Seven quantum particles joined as a network of 17 bonds: bounds from springs

Seven distinguishable particles of mass 1 move in the three-dimensional continuum at zero total momentum. They are bonded along 12, 13, 14, 15, 16, 17, 23, 24, 25, 26, 27, 34, 35, 36, 37, 56, 57, and H = Σpᵢ²/2mᵢ + Σ_bonds v(r), with ħ = 1. Bound the ground-state energy E for v = √r and v = r^(3/2).

Bounds are rounded outwards (lower ones down, upper ones up), and the constants in their formulas in the safe direction. Percentages come from the printed numbers.

If the kinetic energy is at least Σap², with each p conjugate to its bond, then E is at least the sum of the lowest levels e(a) of ap² + v. The naive split divides each particle's 1/2m equally among its bonds. Any springs kr²/2 on the bonds give a split that wastes nothing: if their ground state has ⟨r²⟩ = (3/2)D on a bond, then a = kD²/2 and p = Σₗ⟨rₗ·r⟩pₗ/⟨r²⟩ (optimized Hall–Post). In the tables D, a and e are rounded down in turn, and sums count each bond of a row. For k = 1 the normal modes' z = ω² solve (z − 3)(z − 4)(z − 6)(z − 7)³ = 0, and are 3, 4, 6, 7, 7, 7, so Σω = ΣD ≈ 14.12.
bonds | naive a | D | a
12, 13, 23 | 1/12 + 1/12 = 1/6 | 0.755928 | 0.285713
14, 24, 34 | 1/12 + 1/6 = 1/4 | 0.905468 | 0.409936
15, 25, 35 | 1/12 + 1/10 = 11/60 | 0.792733 | 0.314212
16, 17, 26, 27, 36, 37 | 1/12 + 1/8 = 5/24 | 0.838609 | 0.351632
56, 57 | 1/10 + 1/8 = 9/40 | 0.862372 | 0.371842

For v = √r, scaling gives e(a) ≥ 1.83339 a^(1/5). The best springs obey k ∝ 1/D^(3/4), solved by iteration (0.06 s) and rounded.
bond | naive e | e at k = 1 | tuned k | D | a | e
12 (×3) | 1.281 | 1.42705 | 1 | 0.77556 | 0.30074 | 1.44176
14 (×3) | 1.389 | 1.53390 | 0.85 | 0.96672 | 0.39718 | 1.52423
15 (×3) | 1.305 | 1.45445 | 0.96 | 0.81676 | 0.32020 | 1.45995
16 (×6) | 1.339 | 1.48755 | 0.92 | 0.87148 | 0.34935 | 1.48561
56 (×2) | 1.360 | 1.50427 | 0.89 | 0.90078 | 0.36107 | 1.49545
Summing over bonds gives E ≥ 22.679 (naive), 25.18004 (k = 1) and 25.18238 (tuned k). Parabolas α + 0.275 kr²/2 that touch v lie above it, so envelope theory gives Σα + (3/2)Σω ≤ 15.980 + 20.338 × √0.275, and E ≤ 26.646. A Gaussian with variances sD has ⟨H⟩ ≤ 5.0843/s + 20.211 s^(1/4), so E ≤ 25.296 at s = 1.01. Write it as exp(−ρ²/4s). Any function of this hyperradius ρ sees at most −1.1299∇² + 9.9160 √ρ in 18 dimensions, the operator that reproduces those terms, so E ≤ 25.273.
Thus 25.18238 ≤ E ≤ 25.273. Relative to the best upper bound, the three splits fall short by 10%, 0.37% and 0.36%, and the envelope misses by 5.4%. Tuning the springs closes 3% of the gap left at k = 1.

For v = r^(3/2), scaling gives e(a) ≥ 2.70809 a^(3/7). The best springs obey k ∝ 1/D^(1/4), solved by iteration (0.06 s) and rounded.
bond | naive e | e at k = 1 | tuned k | D | a | e
12 (×3) | 1.256 | 1.583033 | 1 | 0.762492 | 0.290697 | 1.594810
14 (×3) | 1.494 | 1.847924 | 0.95 | 0.924463 | 0.405950 | 1.840202
15 (×3) | 1.308 | 1.648872 | 0.99 | 0.799553 | 0.316446 | 1.653886
16 (×6) | 1.382 | 1.730332 | 0.97 | 0.849619 | 0.350098 | 1.727093
56 (×2) | 1.428 | 1.772274 | 0.97 | 0.873491 | 0.370048 | 1.768604
Summing over bonds gives E ≥ 23.322 (naive), 29.166027 (k = 1) and 29.166460 (tuned k). Parabolas α + 1.53 kr²/2 that touch v lie above it, so envelope theory gives Σα + (3/2)Σω ≤ 4.325 + 20.905 × √1.53, and E ≤ 30.184. A Gaussian with variances sD has ⟨H⟩ ≤ 5.22609/s + 32.1004 s^(3/4), so E ≤ 29.191 at s = 0.418. Functions of its hyperradius see at most −1.16136∇² + 3.71139 ρ^(3/2) in 18 dimensions, so E ≤ 29.185.
Thus 29.166460 ≤ E ≤ 29.185. Relative to the best upper bound, the three splits fall short by 20%, 0.065% and 0.064%, and the envelope misses by 3.4%. Tuning the springs closes 2% of the gap left at k = 1.